Completing the square for a quartic double well

(a) A particle on the line has H = −d²/dx² + V with V = x⁴/2 + x³/2 − x²/4 (ħ²/2m = 1). E₀ is its lowest energy. Bound E₀ from below by factorizing H, and from above by a trial state.
(b) As in (a), with V = 2x⁴ + x³/2 − x²/4.
(c) As in (a), with V = 4x⁴ + x³/2 − x²/4.

Bounds are rounded outwards (lower ones down, upper ones up). Gaps, and the percentages by which bounds miss, come from the rounded numbers as printed.

(a) For real W(x), integrating ‖ψ′ + Wψ‖² by parts gives H = A†A + U, with A = d/dx + W and U = V + W′ − W². As A†A ≥ 0, E₀ ≥ inf U, and a number lies under U if the difference can be written with no negative term.

With W = ax, U = x⁴/2 + x³/2 − (a² + 1/4)x² + a, and inf U is largest near a = 0.401. For W = x/2,
  W′ = 1/2 and W² = x²/4
  U = x⁴/2 + x³/2 − x²/2 + 1/2
  U + 1/16 = x⁴/2 + x³/2 − x²/2 + 9/16 = (1/2)(x² + x/2 − 3/4)² + (1/8)(x + 3/2)² ≥ 0
so E₀ ≥ −1/16 > −0.063.

With W = bx + a, U = x⁴/2 + x³/2 − (b² + 1/4)x² − 2abx + b − a², and inf U is largest near a = 0.306 and b = 0.635. For W = 2x/3 + 1/3,
  W′ = 2/3 and W² = 4x²/9 + 4x/9 + 1/9
  U = x⁴/2 + x³/2 − 25x²/36 − 4x/9 + 5/9
  U − 1/6 = x⁴/2 + x³/2 − 25x²/36 − 4x/9 + 7/18 = (1/2)(x² + x/2 − 5/6)² + (1/72)(x − 1)² + 1/36 ≥ 0
so E₀ ≥ 1/6 > 0.166.

Upper bound. The mean energy of any trial state is at least E₀. Take ψ = φ = e^(−(x + 1/3)²/2), so that ψ′/φ = −x − 1/3. Averaging over the normalized φ², x is Gaussian with mean −1/3 and variance 1/2, so ⟨x⟩ = −1/3, ⟨x²⟩ = 11/18, ⟨x³⟩ = −29/54 and ⟨x⁴⟩ = 355/324. Then
  kinetic = ⟨x² + 2x/3 + 1/9⟩ = 11/18 − 2/9 + 1/9 = 1/2
  potential = ⟨x⁴/2 + x³/2 − x²/4⟩ = 355/648 − 29/108 − 11/72 = 41/324
and E₀ ≤ 1/2 + 41/324 = 203/324 < 0.627.

So 0.166 ≤ E₀ ≤ 0.627, a gap of 54% of the zero-point energy (0.846). Numerically (uncertified) E₀ ≈ 0.5959. On the same scale the lower bounds −0.063 and 0.166 miss it by 78% and 51%, and the upper by 3.7%. In the numerical state, and for the last W, ⟨A†A⟩ makes up 17% of E₀ − 1/6 and ⟨U − 1/6⟩ the other 83%.

(b) With W = ax, U = 2x⁴ + x³/2 − (a² + 1/4)x² + a, and inf U is largest near a = 1.06. For W = x,
  W′ = 1 and W² = x²
  U = 2x⁴ + x³/2 − 5x²/4 + 1
  U − 2/3 = 2x⁴ + x³/2 − 5x²/4 + 1/3 = 2(x² + x/8 − 3/8)² + (7/32)(x + 3/7)² + 1/84 ≥ 0
so E₀ ≥ 2/3 > 0.666.

Upper bound. Take ψ = φ = e^(−7x²/8), so that ψ′/φ = −7x/4. Averaging over the normalized φ², x is Gaussian with mean 0 and variance 2/7, so ⟨x²⟩ = 2/7, ⟨x³⟩ = 0 and ⟨x⁴⟩ = 12/49. Then
  kinetic = ⟨49x²/16⟩ = 7/8
  potential = ⟨2x⁴ + x³/2 − x²/4⟩ = 24/49 − 1/14 = 41/98
and E₀ ≤ 7/8 + 41/98 = 507/392 < 1.294.

So 0.666 ≤ E₀ ≤ 1.294, a gap of 49% of the zero-point energy (1.27). Numerically (uncertified) E₀ ≈ 1.2479. On the same scale the lower bound misses it by 46%, and the upper by 3.6%. In the numerical state, ⟨A†A⟩ makes up 28% of E₀ − 2/3 and ⟨U − 2/3⟩ the other 72%.

(c) With W = ax, U = 4x⁴ + x³/2 − (a² + 1/4)x² + a, and inf U is largest near a = 1.44. For W = 3x/2,
  W′ = 3/2 and W² = 9x²/4
  U = 4x⁴ + x³/2 − 5x²/2 + 3/2
  U − 1 = 4x⁴ + x³/2 − 5x²/2 + 1/2 = 4(x² + x/16 − 1/3)² + (1/8)(x + 2/3)² + 5x²/192 ≥ 0
so E₀ ≥ 1.

Upper bound. Take ψ = φ = e^(−7x²/6), so that ψ′/φ = −7x/3. Averaging over the normalized φ², x is Gaussian with mean 0 and variance 3/14, so ⟨x²⟩ = 3/14, ⟨x³⟩ = 0 and ⟨x⁴⟩ = 27/196. Then
  kinetic = ⟨49x²/9⟩ = 7/6
  potential = ⟨4x⁴ + x³/2 − x²/4⟩ = 27/49 − 3/56 = 195/392
and E₀ ≤ 7/6 + 195/392 = 1957/1176 < 1.665.

So 1.000 ≤ E₀ ≤ 1.665, a gap of 41% of the zero-point energy (1.63). Numerically (uncertified) E₀ ≈ 1.6199. On the same scale the lower bound misses it by 38%, and the upper by 2.8%. In the numerical state, ⟨A†A⟩ makes up 21% of E₀ − 1 and ⟨U − 1⟩ the other 79%.